Order of two Bloch levels at M in a hexagonal lattice with space group P622

A particle in the infinite continuum has H = −∇² + V, with

V = −2 C₁ + 1.5 C₂
C₁ = [cos x + cos y + cos(x − y)] cos z
C₂ = [cos(3x − 2y) − cos(3x − y) − cos(2x − 3y) + cos(2x + y) + cos(x − 3y) − cos(x + 2y)] sin z

The coordinates are the phases bᵢ·r of the cell's reciprocal basis, so ∇² = ∂x² + ∂x∂y + ∂y² + 1.5∂z², with energies in units of ħ²b₁²/2m. Reciprocal vectors G = (h, j, l) have integer entries, and |G|² = h² + hj + j² + 1.5l².

At Bloch vector k = (1/2, 0, 0), sector A is even under (x, y, z) → (−x, −x + y, −z) and (−x, −y, z). Sector B is odd under (−x, −x + y, −z) and (−x, −y, z). Bound their lowest levels, E_A and E_B, and Δ = E_B − E_A.

Bounds are rounded outwards (lower ones down, upper ones up), and each term in a sum's upper bound is rounded up. Percentages and bounds on Δ come from the printed numbers.

Term by term V ≥ −(2×3 + 1.5×6) = −15, and subdividing the cell proves V ≥ v = −6.01.

Sector A has symmetrized waves of kinetic energy 0.25, 0.75, 1.75, …, of which ten are needed.

function | kinetic energy t | mean square
f₁ = cos(x/2) | 0.25 | 1/2
f₂ = cos(x/2) cos z | 1.75 | 1/4
f₃ = cos(x/2 − y) cos z | 2.25 | 1/4
f₄ = cos(3x/2 − y) cos z + cos(x/2 + y) cos z | 3.25 | 1/2
f₅ = cos(3x/2) cos z | 3.75 | 1/4
f₆ = cos(5x/2 − y) sin z − cos(3x/2 + y) sin z | 6.25 | 1/2
f₇ = cos(5x/2 − 2y) sin z − cos(x/2 + 2y) sin z | 6.75 | 1/2
f₈ = cos(5x/2 − 3y) sin z − cos(x/2 − 3y) sin z | 9.25 | 1/2
f₉ = cos(7x/2 − 2y) sin z − cos(3x/2 + 2y) sin z | 10.75 | 1/2
f₁₀ = cos(7x/2 − y) sin z − cos(5x/2 + y) sin z | 11.25 | 1/2

C₁f₁ = (1/2) f₂ + f₃ + (1/2) f₄ + (1/2) f₅
C₂f₁ = −(1/2) f₆ + (1/2) f₇ − (1/2) f₈ + (1/2) f₉ − (1/2) f₁₀
Vf₁ = −f₂ − 2 f₃ − f₄ − f₅ − 0.75 f₆ + 0.75 f₇ − 0.75 f₈ + 0.75 f₉ − 0.75 f₁₀

So f₁ has energy θ = 0.25, and squared couplings (after normalization) w₂ = 1²/2 = 0.5, w₃ = 2²/2 = 2, w₄ = 1² = 1, w₅ = 1²/2 = 0.5, w₆ = 0.75² = 0.5625, w₇ = 0.75² = 0.5625, w₈ = 0.75² = 0.5625, w₉ = 0.75² = 0.5625 and w₁₀ = 0.75² = 0.5625. Orthogonal to f₁, H ≥ t + v ≥ 0.75 − 6.01 = −5.26. By the Schur complement, any E below −5.26 with Σ w/(t + v − E) ≤ θ − E is a lower bound. At E = −5.27 the sum is 0.5/1.01 + 2/1.51 + 1/2.51 + 0.5/3.01 + 0.5625/5.51 + 0.5625/6.01 + 0.5625/8.51 + 0.5625/10.01 + 0.5625/10.51 ≤ 0.496 + 1.325 + 0.399 + 0.167 + 0.103 + 0.094 + 0.067 + 0.057 + 0.054 = 2.762, and θ − E = 5.52, so E_A ≥ −5.27. Temple's inequality gives nothing from f₁, since −5.26, the bound on the sector's second level, doesn't exceed θ. V averages 0 in f₃, so f₁ + u f₃ has energy (0.25 − 2 u + 1.125 u²)/(1 + 0.5 u²), and u = 0.73 gives E_A ≤ −0.48.

Sector B starts at t = 0.25, 1.75, 1.75, …, of which ten are needed.

function | t | mean square
g₁ = sin(x/2) | 0.25 | 1/2
g₂ = sin(x/2) cos z | 1.75 | 1/4
g₃ = sin(3x/2 − y) cos z + sin(x/2 + y) cos z | 3.25 | 1/2
g₄ = sin(3x/2) cos z | 3.75 | 1/4
g₅ = sin(5x/2 − y) sin z − sin(3x/2 + y) sin z | 6.25 | 1/2
g₆ = sin(5x/2 − 2y) sin z − sin(x/2 + 2y) sin z | 6.75 | 1/2
g₇ = sin(3x/2 − 3y) sin z | 8.25 | 1/4
g₈ = sin(5x/2 − 3y) sin z + sin(x/2 − 3y) sin z | 9.25 | 1/2
g₉ = sin(7x/2 − 2y) sin z − sin(3x/2 + 2y) sin z | 10.75 | 1/2
g₁₀ = sin(7x/2 − y) sin z − sin(5x/2 + y) sin z | 11.25 | 1/2

C₁g₁ = −(1/2) g₂ + (1/2) g₃ + (1/2) g₄
C₂g₁ = (1/2) g₅ − (1/2) g₆ + g₇ − (1/2) g₈ + (1/2) g₉ − (1/2) g₁₀
Vg₁ = g₂ − g₃ − g₄ + 0.75 g₅ − 0.75 g₆ + 1.5 g₇ − 0.75 g₈ + 0.75 g₉ − 0.75 g₁₀

Here θ = 0.25, and w₂ = 1²/2 = 0.5, w₃ = 1² = 1, w₄ = 1²/2 = 0.5, w₅ = 0.75² = 0.5625, w₆ = 0.75² = 0.5625, w₇ = 1.5²/2 = 1.125, w₈ = 0.75² = 0.5625, w₉ = 0.75² = 0.5625 and w₁₀ = 0.75² = 0.5625. E must stay below 1.75 − 6.01 = −4.26. At E = −4.42 the sum is 0.5/0.16 + 1/1.66 + 0.5/2.16 + 0.5625/4.66 + 0.5625/5.16 + 1.125/6.66 + 0.5625/7.66 + 0.5625/9.16 + 0.5625/9.66 ≤ 3.125 + 0.603 + 0.232 + 0.121 + 0.110 + 0.169 + 0.074 + 0.062 + 0.059 = 4.555, and θ − E = 4.67, so E_B ≥ −4.42. Temple fails, as −4.26 ≤ θ. V averages 0 in g₂, so g₁ + u g₂ has energy (0.25 + u + 0.875 u²)/(1 + 0.5 u²), and u = −0.56 gives E_B ≤ −0.03.

So far −3.94 ≤ Δ ≤ 5.24, which leaves the order open. Now let P project on a sector's n functions of least kinetic energy, listed above or not. Ritz's upper bound ignores the rest. Schur's lower bound keeps the couplings to them, but lowers V to −6.01 among them. Aronszajn's lowers W = V + 6.01 ≥ 0 to WP(PWP)⁻¹PW, and also bounds the second level, which Temple's inequality needs.

sector | n | Ritz (upper) | Schur | Aronszajn | Temple | (upper − best lower)/splitting | time
A | 1 | 0.25 | −5.27 | −5.27 | no bound | 496% | 4 ms
A | 4 | −0.65 | −4.59 | −3.96 | no bound | 297% | 4 ms
A | 9 | −1.42 | −3.05 | −2.70 | no bound | 115% | 5 ms
A | 22 | −1.78 | −2.10 | −2.03 | −3.10 | 22% | 7 ms
A | 49 | −1.918 | −1.941 | −1.938 | −2.107 | 1.8% | 15 ms
A | 112 | −1.93237 | −1.93290 | −1.93287 | −1.94129 | 0.045% | 46 ms
A | 223 | −1.932779 | −1.932793 | −1.932793 | −1.933134 | 0.0013% | 0.2 s
B | 1 | 0.25 | −4.42 | −4.29 | no bound | 408% | 3 ms
B | 3 | −0.12 | −3.87 | −3.77 | no bound | 328% | 4 ms
B | 8 | −0.34 | −2.80 | −2.48 | no bound | 192% | 5 ms
B | 20 | −0.56 | −1.13 | −1.04 | −10.14 | 43% | 7 ms
B | 46 | −0.790 | −0.836 | −0.832 | −1.470 | 3.8% | 14 ms
B | 103 | −0.8136 | −0.8209 | −0.8206 | −1.0024 | 0.63% | 41 ms
B | 220 | −0.81912 | −0.81931 | −0.81931 | −0.82762 | 0.017% | 0.2 s

Hence 1.113469 ≤ Δ ≤ 1.113673, and A is lower. Among all the levels at this k (uncertified), E_A is band 1 and E_B is band 2.

First-order perturbation theory gives Δ = 0, missing the splitting. Second order gives 0.25 − 0.5/1.5 − 2/2 − 1/3 − 0.5/3.5 − 0.5625/6 − 0.5625/6.5 − 0.5625/9 − 0.5625/10.5 − 0.5625/11 ≈ −1.907 for A, which is provably too high, by about 2.3% of |Δ|. For B it gives 0.25 − 0.5/1.5 − 1/3 − 0.5/3.5 − 0.5625/6 − 0.5625/6.5 − 1.125/8 − 0.5625/9 − 0.5625/10.5 − 0.5625/11 ≈ −1.048, which is provably too low, by about 21% of |Δ|.

Against E_A ≈ −1.933, at n = 9 the Ritz value, −1.428, is 0.505 too high and the Schur bound, −3.046, is 1.113 too low. The omitted part of the state has mean kinetic energy 5.7 and mean potential −2.2 (uncertified), where the bound assumes −6.01. Giving every omitted function the least of their kinetic energies, 3.75, makes the Schur bound −3.797, which multiplies its error by 1.7. Using the floor −15 instead makes the Schur bound −11.383, which multiplies its error by 8.5.